A moment hierarchy for spins 1/2 on a polyhedron of 12 quadrilaterals and 4 pentagons

All 20 sites have spin s = 1/2. H = Σ J Sᵢ·Sⱼ over 34 bonds:
J = 1 on the path 1–2–…–20, 1–9, 1–20, 2–16, 3–6, 3–8, 4–16, 5–15, 6–14, 7–12, 9–12, 10–20, 11–19, 13–19, 15–18, 17–20
It has 1,048,576 states and 8 site symmetries. Enclose its ground-state energy E₀.

Bounds are rounded outwards (lower ones down, upper ones up). Gaps and percentages come from the printed bounds.

Luttinger–Tisza. As a matrix, J + diag(μ) ⪰ 0 for μ = 2.13 on {1,2,13,14}, 3.77 on {3,6,9,12,15,16,19,20}, 3 on {4,5,10,11} and 2.77 on {7,8,17,18}. Then H + ½Σ μSᵢ² is a sum of squares, and E₀ ≥ −½Σ μ s(s+1) = −½(4×2.13×0.75 + 8×3.77×0.75 + 4×3×0.75 + 4×2.77×0.75) ≥ −23.160. With s² instead, unentangled states have ⟨H⟩ ≥ −7.720.

Or split H into solvable pieces and their symmetry images, and add up the minima. S(A) sums the spins on the sites A:
  0.5 S₃·S(2,4,6,8) ≥ −0.5×(1/2)×(2 + 1) = −0.75 [8 images]
  0.5 S₁·S(2,9,20) ≥ −0.5×(1/2)×(3/2 + 1) = −0.625; likewise S₂·S(1,3,16), S₁₃·S(12,14,19) and S₁₄·S(6,13,15)
  0.5 S₄·S(3,5,16) ≥ −0.5×(1/2)×(3/2 + 1) = −0.625; likewise S₅·S(4,6,15), S₁₀·S(9,11,20) and S₁₁·S(10,12,19)
  0.5 S₇·S(6,8,12) ≥ −0.5×(1/2)×(3/2 + 1) = −0.625; likewise S₈·S(3,7,9), S₁₇·S(16,18,20) and S₁₈·S(15,17,19)
Pairs in several pieces get their full J: 2×0.5 = 1 on 1–2, 1–9, 3–4, 3–6, 3–8, 4–5, 7–8 (and pairs equivalent by symmetry). So E₀ ≥ −8×0.75 − 4×0.625 − 4×0.625 − 4×0.625 = −13.5. Luttinger–Tisza's optimum would make 0.5 S₃·S(2,4,6,8) ≈ −1.41, below its minimum.

Singlets on 1–20, 2–3, 4–5, 6–14, 7–8, 9–10, 11–19, 12–13, 15–18, 16–17 give E₀ ≤ −10×0.75 = −7.5.

Matrix-product states of spin 0 keeping 10, 30, 100 and 252 multiplets (3 s) certify E₀ ≤ −11.582, −11.690, −11.694 and −11.694. From below, minimize ⟨H⟩ over moments that obey ⟨O†O⟩ ≥ 0 for O in a growing span of operators, and two commutator conditions that any ground state meets. Quadratics are Sᵢ·Sⱼ, Sᵢ×Sⱼ and the symmetric traceless tensors SᵢᵃSⱼᵇ. Gaps are relative to the best trial energy, −11.694:
  the identity and the 20 spins, which is Luttinger–Tisza with the best μ (36 moments, <0.1 s): E₀ ≥ −23.158, gap 98.0%
  + quadratics on the 34 bonds (259 moments, 0.3 s): E₀ ≥ −12.485, gap 6.8%
  + quadratics on 94 pairs within distance 2 (1248 moments, 3 s): E₀ ≥ −12.267, gap 4.9%
  + quadratics on all 190 pairs (2007 moments, 11 s): E₀ ≥ −12.013, gap 2.7%
  + ⟨[H, Sᵢ·Sⱼ×Sₖ]⟩ = 0 (2007 moments, 14 s): E₀ ≥ −11.983, gap 2.5%
  + ⟨[O†, [H, O]]⟩ ≥ 0 (2007 moments, 37 s): E₀ ≥ −11.930, gap 2.0%
So −0.5965 ≤ E₀/20 ≤ −0.5847. Entanglement gains at least −7.72 + 11.694 = 3.974, and the enclosure's width, 0.236, is 5.9% of that.

The quadratics gain 11.145 in reaching −12.013. That bound falls to −12.223 (2% of the gain lost) without Sᵢ·Sⱼ, falls to −12.167 (1% of the gain lost) without Sᵢ×Sⱼ and falls to −12.022 (under 1% of the gain lost) without the tensors.

Uncertified mean ⟨Sᵢ·Sⱼ⟩ in the last relaxation (trial state in brackets), for 50 of the 190 pairs:
  distance 1: −0.299 (−0.210) on 2 pairs like 1–2, −0.362 (−0.379) on 8 pairs like 1–9, −0.366 (−0.363) on 8 pairs like 3–4, −0.341 (−0.348) on 4 pairs like 3–6, −0.278 (−0.247) on 8 pairs like 3–8, −0.436 (−0.432) on 2 pairs like 4–5, −0.524 (−0.553) on 2 pairs like 7–8
  distance 2: 0.067 (0.052) on 8 pairs like 1–3
  distance 3: −0.056 (−0.041) on 4 pairs like 1–4
  distance 4: 0.042 (0.035) on 4 pairs like 1–5
The pieces' gap of 15% arises as the trial state's unrounded correlations give 0.5 S₃·S(2,4,6,8) ≈ −0.67 against −0.75, 0.5 S₁·S(2,9,20) ≈ −0.48 against −0.625, 0.5 S₄·S(3,5,16) ≈ −0.58 against −0.625 and 0.5 S₇·S(6,8,12) ≈ −0.52 against −0.625.

With ⟨H⟩ at most the trial energy, quadratics and commutators certify that in any ground state ⟨Sᵢ·Sⱼ⟩, averaged over the 2 pairs like 1–2, is in [−0.585, 0.038], which leaves its sign open. Likewise S(S+1) ≤ 1.9, so the total spin is 0.